Ising model on the pyrochlore lattice, with J₁, J₂, J₃, W and h

The infinite pyrochlore lattice has sites (0,0,0), (1,1,0), (1,0,1), (0,1,1), repeated with periods (2,2,0), (2,0,2) and (0,2,2), with metric R² = x² + y² + z². Each site has a spin σ = ±1, and H = Σ J σᵢσⱼ + Σ W σᵢσⱼσₖ − Σ h σᵢ, counting each pair once, with couplings labelled by symmetry class. W acts on every image of the straight row (0,0,0), (1,1,0), (2,2,0) (3 per site).

class | R² | example | pairs per site
1 | 2 | (0,0,0) to (1,1,0) | 3
2 | 6 | (0,0,0) to (2,−1,1) | 6
3 | 8 | (0,0,0) to (−2,2,0), no site at its midpoint | 3

Bound the ground-state energy per site, E₀, for (J₁, J₂, J₃, W, h) = (8, −2, 1, −1, 22), (12, 4, 2, 1, 77) and (5, 1, −1, 1, 15).

With spatial averages M = ⟨σ⟩, C = ⟨σᵢσⱼ⟩ and T = ⟨σᵢσⱼσₖ⟩, the energy per site is E = 3J₁C₁ + 6J₂C₂ + 3J₃C₃ + 3WT − hM. An inequality that holds in every state of a small cluster can be averaged over all the cluster's symmetry images. That makes it a linear constraint on these moments in any configuration, periodic or not. Below, a, b, c, … are the values on a cluster's sites, in order, and brackets give the classes of their pairs. Each step adds a constraint that the last optimum violates, and minimizes E again. The steps were picked from a wider search, with the final certificate known.

For (8, −2, 1, −1, 22), E = −22M + 24C₁ − 12C₂ + 3C₃ − 3T. Term by term, E ≥ −64 at the moments (M, C₁, C₂, C₃, T) = (1, −1, 1, −1, 1).
On the pair a (0,0,0), b (1,1,0) [in class 1], L₁ = ⟨(1−a)(1−b)⟩ = 1 − 2M + C₁ ≥ 0. It was −2 at the last optimum; now linear programming gives E ≥ −42 at (0, −1, 1, −1, 1).
On the triangle a (0,0,0), b (1,1,0), c (2,−1,1) [ab in class 1; ac, bc in 2], ⟨(a+b−c)²⟩ = 3 + 2C₁ − 4C₂ ≥ 1, as the sum is odd, so L₂ = 1 + C₁ − 2C₂ ≥ 0. It was −2; now E ≥ −30 at (0, −1, 0, −1, 1).
On (0,0,0), (1,1,0), (1,0,1) [all pairs in class 1], (a+b+c)² ≥ 1 gives L₃ = 1 + 3C₁ ≥ 0. It was −2; now E ≥ −76/3 at (1/3, −1/3, 1/3, −1, 1).
On (0,0,0), (−2,2,0) [in class 3], L₄ = ⟨(1−a)(1−b)⟩ = 1 − 2M + C₃ ≥ 0. It was −2/3; now E ≥ −70/3 at (1/3, −1/3, 1/3, −1/3, 1).
On (0,0,0), (1,1,0), (2,2,0), add these lines, whose means follow the arrows:
  −(a + c) → −2M
  ab + bc → 2C₁
  −2abc → −2T
Over 2³ states the least sum is −2, so L₅ = 1 − M + C₁ − T ≥ 0. It was −2/3; now E ≥ −64/3 at (1/3, −1/3, 1/3, −1/3, 1/3).
On the regular tetrahedron a (0,0,0), b (1,1,0), c (1,0,1), d (0,1,1) [all pairs in class 1], ⟨(a+b+c+d−1)²⟩ = 5 − 8M + 12C₁ ≥ 1, so L₆ = 1 − 2M + 3C₁ ≥ 0. It was −2/3; now E ≥ −37/2 at (1/2, 0, 1/2, 0, 1/2).
On a (0,0,0), b (1,1,0), c (2,2,0), d (1,0,1), e (0,1,1), add:
  −(b + d + e) − 2a → −5M
  ab + ad + ae + bc + de → 5C₁
  −(cd + ce) → −2C₂
  −abc → −T
Over 2⁵ states the least sum is −3, so L₇ = 3 − 5M + 5C₁ − 2C₂ − T ≥ 0. It was −1; now E ≥ −17 at (0, −1/3, 1/3, −1, 2/3).
On (2,2,0), (0,1,1), (2,0,2) [ab, bc in 2; ac in 3], (a−b+c)² ≥ 1 gives L₈ = 1 − 2C₂ + C₃ ≥ 0. It was −2/3; now E ≥ −31/2 at (1/2, 0, 1/2, 0, −1/2).
The certificate is E + 31/2 = (3/4)L₁ + (11/4)L₆ + 3L₇ + 3L₈, in which no term is negative. From above, a search of periodic cells suggests σ = −1 only at (0,0,0), (2,3,1), (3,1,2), (1,2,3), with periods (4,0,0), (0,4,0), (0,0,4) (16-site cell). Per cell 24 of 48, 24 of 96 and 24 of 48 pairs are antiparallel, which matches the optimum, so E₀ = −31/2.
Relative to the ordering energy (a uniformly random configuration’s energy minus this one’s), 31/2, the gap went 313%, 171%, 94%, 63%, 51%, 38%, 19%, 9.7%, 0, and dropping one constraint reopens it to 12% (L₆), 19% (L₇) or 9.7% (L₈). Dropping just L₁ costs nothing. For general couplings the multipliers are (21W + 3h − 6J₁ − 6J₂ − 6J₃)/4 on L₁, 3W − 3J₂ − 3J₃ on L₂, (6J₁ + 6J₂ + 6J₃ + 9W − h)/4 on L₆, −3W on L₇ and 3J₃ on L₈. Varying h alone, the proof holds for 21 ≤ h ≤ 33. Above 33 the structure is beaten by σ = +1 everywhere, with moments (1, 1, 1, 1, 1).

For (12, 4, 2, 1, 77), E = −77M + 36C₁ + 24C₂ + 6C₃ + 3T. With L₁ to L₈, E ≥ −131/2 at (1/2, 0, −1, 0, −1).
On (0,0,0), (2,−1,1) [in class 2], L₉ = ⟨(1−a)(1−b)⟩ = 1 − 2M + C₂ ≥ 0. It was −1; now E ≥ −45 at (0, −1/3, −1, −1, −1).
On a (1,1,0), b (2,2,0), c (1,0,1), d (0,1,1), e (2,0,2) [ab, ac, ad, cd, ce in 1; ae, bc, bd, de in 2; be in 3], ⟨(a+b+c+d+e−2)²⟩ = 9 − 20M + 10C₁ + 8C₂ + 2C₃ ≥ 1, so L₁₀ = 4 − 10M + 5C₁ + 4C₂ + C₃ ≥ 0. It was −8/3; now E ≥ −36 at (3/5, 1/5, 1/5, 1/5, −1).
On a (1,1,0), b (2,2,0), c (1,0,1), d (0,1,1), e (2,0,2), f (0,2,2) [ab, ac, ad, cd, ce, df in 1; ae, af, bc, bd, cf, de in 2; be, bf, ef in 3], ⟨(a+b+c+d+e+f−3)²⟩ = 15 − 36M + 12C₁ + 12C₂ + 6C₃ ≥ 1, so L₁₁ = 7 − 18M + 6C₁ + 6C₂ + 3C₃ ≥ 0. It was −4/5; now E ≥ −322/9 at (5/9, 1/9, 1/9, 5/9, −1).
On a (2,1,−1), b (0,0,0), c (1,1,0), d (2,2,0), e (1,0,1), f (0,1,1), add:
  −2(b + f) − 3(a + c + d + e) → −16M
  ac + ad + be + bf + cd + ce + ef → 7C₁
  ab + ae + de + df → 4C₂
  acf + bcd → 2T
Over 2⁶ states the least sum is −7, so L₁₂ = 7 − 16M + 7C₁ + 4C₂ + 2T ≥ 0. It was −8/3; now E ≥ −32 at (1/2, 0, 1/6, 1/3, 1/6).
The certificate is E + 32 = (8/11)L₆ + (3/11)L₇ + 3L₁₀ + L₁₁ + (18/11)L₁₂. Take σ = −1 only at (0,0,0), (1,4,1), with periods (2,0,2), (0,2,2), (2,2,−4) (8-site cell). Per cell 12 of 24, 20 of 48 and 8 of 24 pairs are antiparallel, which matches the optimum, so E₀ = −32.
Relative to the ordering energy, 32, the gap went 105%, 41%, 13%, 12%, 0, and dropping one constraint reopens it to 1.3% (L₆), 9.4% (L₁₀), 1.6% (L₁₁) or 12% (L₁₂). Dropping just L₇ costs nothing. As C₁ = (13/22)L₆ − (1/11)L₇ − (1/22)L₁₂, any configuration within ε of E₀ has −(1/3)ε ≤ C₁ ≤ (13/16)ε.

For (5, 1, −1, 1, 15), E = −15M + 15C₁ + 6C₂ − 3C₃ + 3T. With L₁ to L₁₂, E ≥ −63/4 at (−1/12, −1/3, −1, 1, −1).
On the tetrahedron a (−1,−1,0), b (0,0,0), c (1,0,1), d (0,1,1) [ab, bc, bd, cd in 1; ac, ad in 2], ⟨(a+b+c+d−1)²⟩ = 5 − 8M + 8C₁ + 4C₂ ≥ 1, so L₁₃ = 1 − 2M + 2C₁ + C₂ ≥ 0. It was −1/2; now E ≥ −171/13 at (2/13, −3/13, −3/13, 1, −1).
On a cluster of 11 sites, optimized weights (not listed), checked on all 2¹¹ states, give L₁₄ = 16 − 27M + 24C₁ + 15C₂ − 3C₃ + 3T ≥ 0. It was −41/13; now E ≥ −251/21 at (16/63, −31/189, 10/189, 1, −1).
On the sites of L₅, add:
  −(a + c) → −2M
  −(ab + bc) → −2C₁
  2abc → 2T
Over 2³ states the least sum is −2, so L₁₅ = 1 − M − C₁ + T ≥ 0. It was −17/189; now E ≥ −298/25 at (1/5, −1/5, 1/75, 1, −1).
On a (0,−1,−1), b (−1,0,−1), c (2,1,−1), d (1,2,−1), e (−1,−1,0), f (0,0,0), g (1,1,0), k (2,2,0), l (2,−1,1), m (1,0,1), o (0,1,1), p (−1,2,1), r (1,−1,2), s (2,0,2), t (−1,1,2), u (0,2,2), add:
  −2(a + b + c + d + e + k + l + p + r + s + t + u) − 16(f + g + m + o) → −88M
  8(fg + fm + fo + gm + go + mo) + 2(ab + ae + af + be + bf + cd + cg + ck + dg + dk + ef + gk + lm + lr + ls + mr + ms + op + ot + ou + pt + pu + rs + tu) → 96C₁
  ag + am + bg + bo + cf + cm + df + do + em + eo + fl + fp + fr + ft + gl + gp + gs + gu + km + ko + mt + mu + or + os → 24C₂
  −2(ac + al + bd + bp + cl + dp + er + et + ks + ku + rt + su) → −24C₃
  2(afo + bfm + cgo + dgm + efg + fgk + fms + fou + gmr + got + lmo + mop) → 24T
Over 2¹⁶ states the least sum is −64, so L₁₆ = 8 − 11M + 12C₁ + 3C₂ − 3C₃ + 3T ≥ 0. It was −64/25; now E ≥ −10 at (5/12, −1/18, −1/18, 1, 5/36).
The certificate is E + 10 = (1/4)L₁₄ + (3/4)L₁₆. Take σ = −1 only where x ≡ 1 mod 2 (4-site cell). Per cell 8 of 12, 16 of 24 and 0 of 12 pairs are antiparallel, and the moments are (0, −1/3, −1/3, 1, 0), so E₀ = −10.
Relative to the ordering energy, 10, the gap went 58%, 32%, 20%, 19%, 0, and dropping one constraint reopens it to 10% (L₁₄) or 19% (L₁₆).

The searches whose results were kept took 3 s.